Lowest level of a polyomino of 16 squares with free and repulsive walls

A · B C ·
D E F G ·
H I J K ·
L M N O P

In the union of these 16 unit squares, a particle has the energy ∫|∇ψ|² + ∮αψ², so that ∂ψ/∂n + αψ = 0 on the boundary. Here α = 3 along the right of A; and α = 0 (free, or Neumann) on every other wall. Bound the lowest eigenvalue λ, in the continuum. Also bound s = ∫ψ² over the wall with α = 3, for the normalized ground state.

Bounds are rounded outwards (lower ones down, upper ones up). Gaps and the bounds on s come from the printed numbers.

A constant ψ gives λ ≤ (3×1)/16 = 3/16. Along a straight run of squares, the energy per unit probability is at least the lowest level of an interval with the same length and end coefficients.

direction | runs | length | α at the ends | level ≥
along x | A | 1 | 0, 3 | 1.4219
along x | BC | 2 | 0, 0 | 0
along x | DEFG, HIJK | 4 | 0, 0 | 0
along x | LMNOP | 5 | 0, 0 | 0
along y | ADHL, BFJN, CGKO | 4 | 0, 0 | 0
along y | EIM | 3 | 0, 0 | 0
along y | P | 1 | 0, 0 | 0

No square's two runs are cheaper than B's, so slicing gives only λ ≥ 0.

From above, try a piecewise bilinear ψ with these corner values:

 6  1 18 18 19  ·
 8  7 16 18 19  ·
12 14 16 18 19  ·
15 16 17 18 19 20
16 17 18 19 20 20

Summed over A to P, ∫|∇ψ|² = (166 + 16 + 6 + 192 + 304 + 24 + 6 + 52 + 28 + 16 + 6 + 12 + 12 + 12 + 12 + 4)/6 = 434/3 and ∫ψ² = (1168 + 11032 + 12324 + 3876 + 6460 + 10416 + 12324 + 7336 + 8944 + 10720 + 12324 + 9222 + 10410 + 11670 + 13002 + 14044)/36 = 38818/9. The integral of ψ² is 19 where α = 3. So λ ≤ 1815/38818 ≤ 0.04676.

Hersch's method gives each shared edge its own number p, and adds p∫ψ² over that edge to the energy on one side and −p∫ψ² on the other, which changes nothing in total. Each square then separates into intervals with these Robin coefficients at their ends (α at walls), and λ is at least the lowest square's level. The table gives each interval's two coefficients and its ground state, with rounded constants and coordinates measured within the square, and adds up the exact levels, each rounded down.

square | x ends: ground state | y ends: ground state | level ≥
A | (0, 3): cos(1.19x) | (−0.975, 0): cosh(1.18(1−y)) | 1.4219 − 1.3897 = 0.0322
B | (0, −0.025): cosh(0.159x) | (0.058, 0): cos(0.239(1−y)) | −0.0253 + 0.0568 = 0.0315
C | (0.025, 0): cos(0.157(1−x)) | (0.006, 0): cos(0.0774(1−y)) | 0.0247 + 0.0059 = 0.0306
D | (0, −0.354): cosh(0.632x) | (−0.219, 0.975): cos(0.656y + 0.32) | −0.4000 + 0.4306 = 0.0306
E | (0.354, −0.154): cos(0.369x − 0.76) | (−0.102, 0): cosh(0.325(1−y)) | 0.1363 − 0.1056 = 0.0307
F | (0.154, −0.039): cos(0.324x − 0.44) | (−0.015, −0.058): cosh(0.272y − 0.055) | 0.1049 − 0.0740 = 0.0309
G | (0.039, 0): cos(0.196(1−x)) | (−0.001, −0.006): cosh(0.0837y − 0.012) | 0.0384 − 0.0071 = 0.0313
H | (0, −0.086): cosh(0.298x) | (−0.077, 0.219): cos(0.346y + 0.22) | −0.0886 + 0.1194 = 0.0308
I | (0.086, −0.095): cosh(0.131x + 0.78) | (−0.048, 0.102): cos(0.220y + 0.22) | −0.0173 + 0.0482 = 0.0309
J | (0.095, −0.051): cos(0.196x − 0.45) | (−0.022, 0.015): cosh(0.0857(1−y) + 0.18) | 0.0385 − 0.0074 = 0.0311
K | (0.051, 0): cos(0.224(1−x)) | (−0.02, 0.001): cosh(0.138(1−y) + 0.0072) | 0.0501 − 0.0192 = 0.0309
L | (0, −0.043): cosh(0.209x) | (0, 0.077): cos(0.274y) | −0.0437 + 0.0750 = 0.0313
M | (0.043, −0.057): cosh(0.129x + 0.35) | (0, 0.048): cos(0.217y) | −0.0166 + 0.0472 = 0.0306
N | (0.057, −0.045): cos(0.0969x − 0.53) | (0, 0.022): cos(0.148y) | 0.0093 + 0.0218 = 0.0311
O | (0.045, −0.032): cos(0.107x − 0.40) | (0, 0.02): cos(0.141y) | 0.0115 + 0.0198 = 0.0313
P | (0.032, 0): cos(0.178(1−x)) | (0, 0): 1 | 0.0316

Hence λ ≥ 0.0306, set by C, D and M. Subdividing tightens this. Each row below uses the optimal p on its grid for the lower bound, and Rayleigh–Ritz with piecewise biquadratic functions for the upper one. Graded parts grow as 1:3:5:… from both ends.

parts per side | numbers p | functions | lower | upper | gap/upper | time
1 | 22 | 85 | 0.0311 | 0.0390 | 20% | 9 ms
2 equal | 108 | 297 | 0.0339 | 0.0378 | 10% | 20 ms
4 graded | 472 | 1105 | 0.0359 | 0.0371 | 3.2% | 0.1 s
8 graded | 1968 | 4257 | 0.03663 | 0.03692 | 0.79% | 0.2 s
16 graded | 8032 | 16705 | 0.036820 | 0.036893 | 0.20% | 1.0 s

If α = 3 is changed to β, the old ground state shows that the new level is at most 0.036893 + (β − 3)s.

β | lower | upper | hence
1.5 | 0.030483 | 0.030559 | s ≤ 0.00428
2.7 | 0.03591 | 0.03604 | s ≤ 0.00328
3.3 | 0.03750 | 0.03765 | s ≥ 0.00202
4.5 | 0.03971 | 0.03988 | s ≥ 0.00187

The best biquadratic trial state has s = 0.00267.